Temple's bound with a proved gap for uracil in the Hubbard model

The molecule is C₄H₄N₂O₂, with the SMILES O=C1C=CNC(=O)N1. Its eight heavy atoms, numbered in that order, have one π orbital each, and the eight bonds are 1–2–…–7, 2–8 and 6–8. The Hamiltonian is H = −t Σ hᵢⱼ + Σ εᵢnᵢ + U Σ nᵢ↑nᵢ↓, where hᵢⱼ = Σσ (c†ᵢσ cⱼσ + h.c.) hops along a bond. Here t = 1 and U = 0.5, so energies are in units of t. The site energy εᵢ is −1 on oxygens 1 and 7, −1.75 on nitrogens 5 and 8, and 0 elsewhere.

With 10 π electrons and total spin 0, this finite lattice model has 1,176 multiplets, with energies E₀ ≤ E₁ ≤ …. We bound E₀ from both sides, using only products of the Hamiltonian with vectors.

Bounds are rounded outwards: lower ones (including Temple's ρ) down, and upper ones (the mean energies) up. Differences and percentages come from the printed numbers.

Temple's inequality says that a state with mean energy m and variance σ² gives E₀ ≥ m − σ²/(ρ − m), provided that m < ρ ≤ E₁. It follows from ⟨(H − E₀)(H − ρ)⟩ ≥ 0. A Ritz value for E₁ is an upper bound, so it can't serve as ρ. But the repulsion is positive, so no level Eⱼ falls as U grows, with the site energies held fixed, and at U = 0 all are known. The Hückel levels are −3.0218, −2.2929, −1.7171, −1.1938, −0.7839, 0.6756, 1.0451 and 1.7888. Listing their occupations from the lowest up, the free singlets begin:

level | occupations | energy
E₀ | 22222 | −18.0190
E₁ | 222211 | −16.5595
E₂ | 2222101 | −16.1900
E₃ | 222121 | −16.1496
E₄ | 2221201 | −15.7801
E₅ | 221221 | −15.6263
E₆ | 22221001 | −15.4463

The free E₁ gives ρ = −16.560, but at U = 0.5 the best trial state has m = −16.280796, which is above it. So start from E₆ ≥ −15.447 and raise U in steps, with the start and the steps planned from the numerical low spectrum up to the final U. Eⱼ ≥ x means that at most j levels lie below x, so finding i of them in a window under x leaves at most j − i below the window, there and at all larger U. Residuals verify each value to 10⁻⁴ (<0.01 s in all, without the planning).

U | known | eigenvalues found below that | conclusion
0.05 | E₆ ≥ −15.447 | −15.4516, −15.6161 | E₄ ≥ −15.617
0.15 | E₄ ≥ −15.617 | −15.6647, −15.6782 | E₂ ≥ −15.679
0.25 | E₂ ≥ −15.679 | −15.7001 | E₁ ≥ −15.701

So ρ = −15.701 is valid at U = 0.5, whereas such a chain from E₂ or E₄ is estimated to end near −16.21 or −15.87. The trial states are Lanczos vectors grown from the free ground singlet, which has Σ⟨nᵢ↑nᵢ↓⟩ = 0.7161 + 0.1277 + 0.3205 + 0.1410 + 0.7035 + 0.1029 + 0.7186 + 0.7184 = 3.5487, and so m ≈ −18.0190 + 0.5×3.5487. The tridiagonal matrix begins with −16.25, −11.12, −10.37, −8.78, −6.68 on its diagonal and 0.40, 1.91, 2.39, 3.89 beside it. Lehmann's bound is Temple's for the vector of the same Krylov space that makes it highest. Widths are shares of the 0.0368 that m gains in all.

Lanczos steps | m ≥ E₀ | σ² | ρ − m | Temple | width | Lehmann | width
0 | −16.244 | 0.159 | 0.543 | −16.54 | 804% | −16.54 | 804%
1 | −16.2755 | 0.0217 | 0.5745 | −16.314 | 105% | −16.309 | 91%
2 | −16.27972 | 0.00457 | 0.57872 | −16.2877 | 22% | −16.2860 | 17%
3 | −16.28043 | 0.00168 | 0.57943 | −16.2834 | 8.1% | −16.2824 | 5.4%
4 | −16.280666 | 0.000510 | 0.579666 | −16.28155 | 2.4% | −16.28125 | 1.6%
6 | −16.280776 | 0.000126 | 0.579776 | −16.28100 | 0.61% | −16.28089 | 0.31%
8 | −16.280796 | 0.000011 | 0.579796 | −16.280815 | 0.052% | −16.280809 | 0.035%

Taking E₀ ≈ −16.280796, after no steps the upper bound is off by 0.037 and Temple's by 0.26. The inequality allows the admixed states to sit at ρ, 0.580 above E₀, while their typical excitation energy σ²/(m − E₀) is 0.159/0.037 ≈ 4.3. The numerical E₁ ≈ −14.865 in place of ρ would narrow Temple's last bracket by a factor of 2.44. Temple's last bound is −16.280815, and Lehmann's best gives −16.280809 ≤ E₀ ≤ −16.280796. This singlet is nondegenerate, with the next at least 0.579796 higher.